Weighted clusters for a compass-type model on the face-centred cubic lattice, K = (−1, −1)

Spins 1/2 with Pauli matrices σ = (X, Y, Z) sit on the infinite face-centred cubic lattice. Its 3D cell has one site (A), and A(1,0,0) is A shifted by (1,0,0) cells. Each cell's six bonds form two symmetry classes:
class 1, K₁ = −1: x-bond A–A(1,0,0); y-bond A–A(0,1,1) (making sheets)
class 2, K₂ = −1: x-bonds A–A(0,1,0), A–A(1,0,1); y-bonds A–A(0,0,1), A–A(1,−1,0) (making a connected net)
H = Σ K σᵞᵢσᵞⱼ counts each bond once. Here γ is the bond's own axis. Bound the ground-state energy per site, e.

Bounds are rounded outwards (lower ones down, upper ones up). Unless stated otherwise, gaps and percentages come from the printed numbers.

Let k₁, k₂ be the means of ⟨σᵞσᵞ⟩ over each class. Then e = −2k₁ − 4k₂. A symmetry that permutes the bonds' axes permutes X, Y and Z with them, by a rotation that includes time reversal if the permutation is odd. A site's half of its bonds splits by axis into anticommuting sums, with norms (3, 3) at A. Their squares add, so e ≥ −√(3² + 3²) ≥ −4.2427.

Any state bounds e from above. These repeat a unit along the given cell vectors, perhaps with commuting or disjoint gates on top, so that interval arithmetic can evaluate them on the infinite lattice.
optimized unit | repeated by | e ≤
one unentangled spin | (1,0,0) (0,1,0) (0,0,1) | −3 + 10⁻⁶
one spin with 6 commuting gates exp(−iθSᶻSᶻ), one a bond, in local axes | (1,0,0) (0,1,0) (0,0,1) | −3.1256
one 16-site cluster | (2,1,1) (2,−2,0) (1,0,3) | −3.0644
one 16-site cluster joined by four 4-site gates | (3,−1,0) (1,−2,1) (0,2,2) | −3.0938

For Anderson's cluster bound, spread one cell's total couplings, −2 for k₁ and −4 for k₂, over the matching terms in a cluster, to make an operator W. Averaged over its symmetry copies, ⟨W⟩ = e in the ground state, so e ≥ λ for its lowest eigenvalue λ. The weights can be tuned, and other terms added with weights that cancel over equivalent places, since neither changes that average. These are six of 50 clusters tried with tuned weights, each the best trade-off of bound and simplicity in its size range, except V, picked as a weaker contrast:
I, a triangle with two of its 22 neighbours: A, A(0,1,0), A(0,0,−1), A(1,0,0), A(−1,1,0)
II, A with six of its twelve neighbours: A, A(−1,0,0), A(0,−1,0), A(−1,0,−1), A(0,−1,−1), A(0,0,−1), A(1,−1,0)
III, a tetrahedron with five of its 24 neighbours: A, A(1,0,0), A(0,1,0), A(0,0,−1), A(−1,0,−1), A(−1,1,−1), A(−1,1,0), A(0,−1,−1), A(0,1,−1)
IV, a class-2 square with seven of its 26 neighbours: A, A(0,1,0), A(1,1,1), A(1,0,1), A(0,1,1), A(1,0,0), A(0,0,−1), A(1,−1,0), A(0,−1,−1), A(0,0,1), A(−1,1,0)
V, A with eight of its twelve neighbours and two further sites: A, A(0,1,0), A(0,−1,0), A(0,0,1), A(0,0,−1), A(1,−1,0), A(−1,1,0), A(1,0,1), A(−1,0,−1), A(1,−1,1), A(−1,1,−1)
VI, a class-1 square with ten of its 26 neighbours: A, A(1,0,0), A(1,1,1), A(0,1,1), A(0,1,0), A(1,0,1), A(0,0,1), A(0,0,−1), A(1,1,0), A(1,−1,0), A(−1,1,0), A(2,0,1), A(0,2,1), A(1,1,2)

The table has certified lower bounds on e, with the number of free weights in brackets. The gap is from a row's best bound to the best trial state's energy, relative to that energy's magnitude, 3.1256.
cluster | sites | bonds by class | equal weights | tuned weights | added pair terms | added four-site terms | gap | seconds
I | 5 | 3+5 | −3.6786 | −3.6742 (6) | −3.6229 (18) | −3.6179 (36) | 16% | 0.2
II | 7 | 4+10 | −3.5578 | −3.5202 (6) | −3.4711 (22) | −3.4612 (124) | 11% | 1
III | 9 | 7+14 | −3.5171 | −3.4231 (19) | −3.3860 (85) | not run | 8.3% | 14
IV | 11 | 9+18 | −3.4584 | −3.3689 (14) | −3.3214 (73) | not run | 6.3% | 28
V | 11 | 8+16 | −3.5390 | −3.4979 (1) | −3.4149 (6) | not run | 9.3% | 1
VI | 14 | 12+24 | −3.3901 | −3.3178 (3) | −3.3022 (15) | not run | 5.7% | 20
On VI, tuned weights close 27% of the gap from −3.3901 and added pair terms 5.9%. The 9 sites of III beat the 11 of V by 0.0289.

Number the sites of VI from 1 to 14. Each row's terms share its weight evenly.
for | terms | equal weight | mean in a ground state of that W | tuned weight
k₁ | 1–2, 1–4, 2–3, 3–4 | −2/3 | 0.512 | −1.2
k₁ | 5–8, 5–9, 5–11, 5–13, 6–7, 6–10, 6–12, 6–14 | −4/3 | 0.598 | −0.8
k₂ | 1–5, 1–6, 2–5, 2–6, 3–5, 3–6, 4–5, 4–6 | −4/3 | 0.481 | −2.1
k₂ | 1–7, 1–11, 2–8, 2–10, 3–9, 3–12, 4–13, 4–14 | −4/3 | 0.550 | −1.2
k₂ | 1–8, 1–10, 2–9, 2–12, 3–13, 3–14, 4–7, 4–11 | −4/3 | 0.657 | −0.7
Equal weights let k₂ be 0.481 on 1–5 but 0.657 on the equivalent 1–8. Tuning gives these two terms the weights −0.26 and −0.088, and both means become 0.552 in a mixture of the tuned W's lowest states. With these rounded weights, interval Cholesky factorization proves W ≥ −3.3180, so e ≥ −3.3180. The table's −3.3178 comes from a separate certificate, with the weights tuned to seven decimals.

That optimum still tells apart operators that the lattice makes equivalent. Added terms equalize the sets (a), (b) and (c) in turn, each the best of up to four tried, using four of the twelve further free weights.
set | added terms | mean just before its turn | weight
(a) | X₅X₆, Y₅Y₆ | 0.510 | −0.1
(a) | X₉X₁₂, X₇X₁₁, Y₈Y₁₀, Y₁₃Y₁₄ | 0.573 | 0.1
(a) | X₈X₁₀, X₁₃X₁₄, Y₉Y₁₂, Y₇Y₁₁ | 0.529 | 0
(b) | X₂X₄, Y₁Y₃ | 0.477 | −0.1
(b) | X₇X₁₀, X₈X₁₁, X₉X₁₃, X₁₂X₁₄, Y₇Y₁₄, Y₈Y₉, Y₁₀Y₁₂, Y₁₁Y₁₃ | 0.530 | 0.1
(c) | X₁X₃, Y₂Y₄ | 0.504 | −0.1
(c) | X₇X₁₄, X₈X₉, X₁₀X₁₂, X₁₁X₁₃, Y₇Y₁₀, Y₈Y₁₁, Y₉Y₁₃, Y₁₂Y₁₄ | 0.529 | 0.1
The five earlier weights are now −1.2, −0.8, −2, −1.1, −0.9. With this rounding, W ≥ −3.3082, so e ≥ −3.3082, a gain of 0.0098. With unrounded weights, the three steps bring 41%, 43% and 16% of the gain. The table's −3.3022 comes from a separate certificate, with all 15 free weights tuned to seven decimals.

The best lower bound is the table's entry for VI with added pair terms, whose certificate isn't printed. So −3.3022 ≤ e ≤ −3.1256, which is 0.1256 to 0.3022 below the unentangled state's −3. Diagonalizing 15 sites with periods (2,1,1) (2,−2,1) (1,−2,−2) gives an uncertified −3.2350.
uncertified mean | optimum of cluster VI | best trial state | difference × coefficient in e
k₁ | 0.5529 | 0.5218 | 0.0622
k₂ | 0.5491 | 0.5205 | 0.1144
The last column adds up to 0.1766, which is cluster VI's gap.

Retuning cluster IV, without added terms, at other values of K₂ gives these bounds, beside its uncertified means:
K₂ | e ≥ | k₁ | k₂
−1.75 | −5.0720 | 0.53 | 0.57
−1.5 | −4.5010 | 0.54 | 0.57
−1.25 | −3.9329 | 0.55 | 0.57
−0.75 | −2.8111 | 0.58 | 0.55
−0.5 | −2.2640 | 0.59 | 0.54
0 | −1.3334 | 0.67 | −0.0001
Used as a trial state at another K₂, the original ground state has energy e + (4k₂)(K₂ + 1), which can't be below that row's bound. Since e ≤ −3.1256, K₂ = 0 gives k₂ ≥ (−1.3334 + 3.1256)/4 ≥ 0.448 and K₂ = −1.75 gives k₂ ≤ (−5.0720 + 3.1256)/(−3) ≤ 0.649.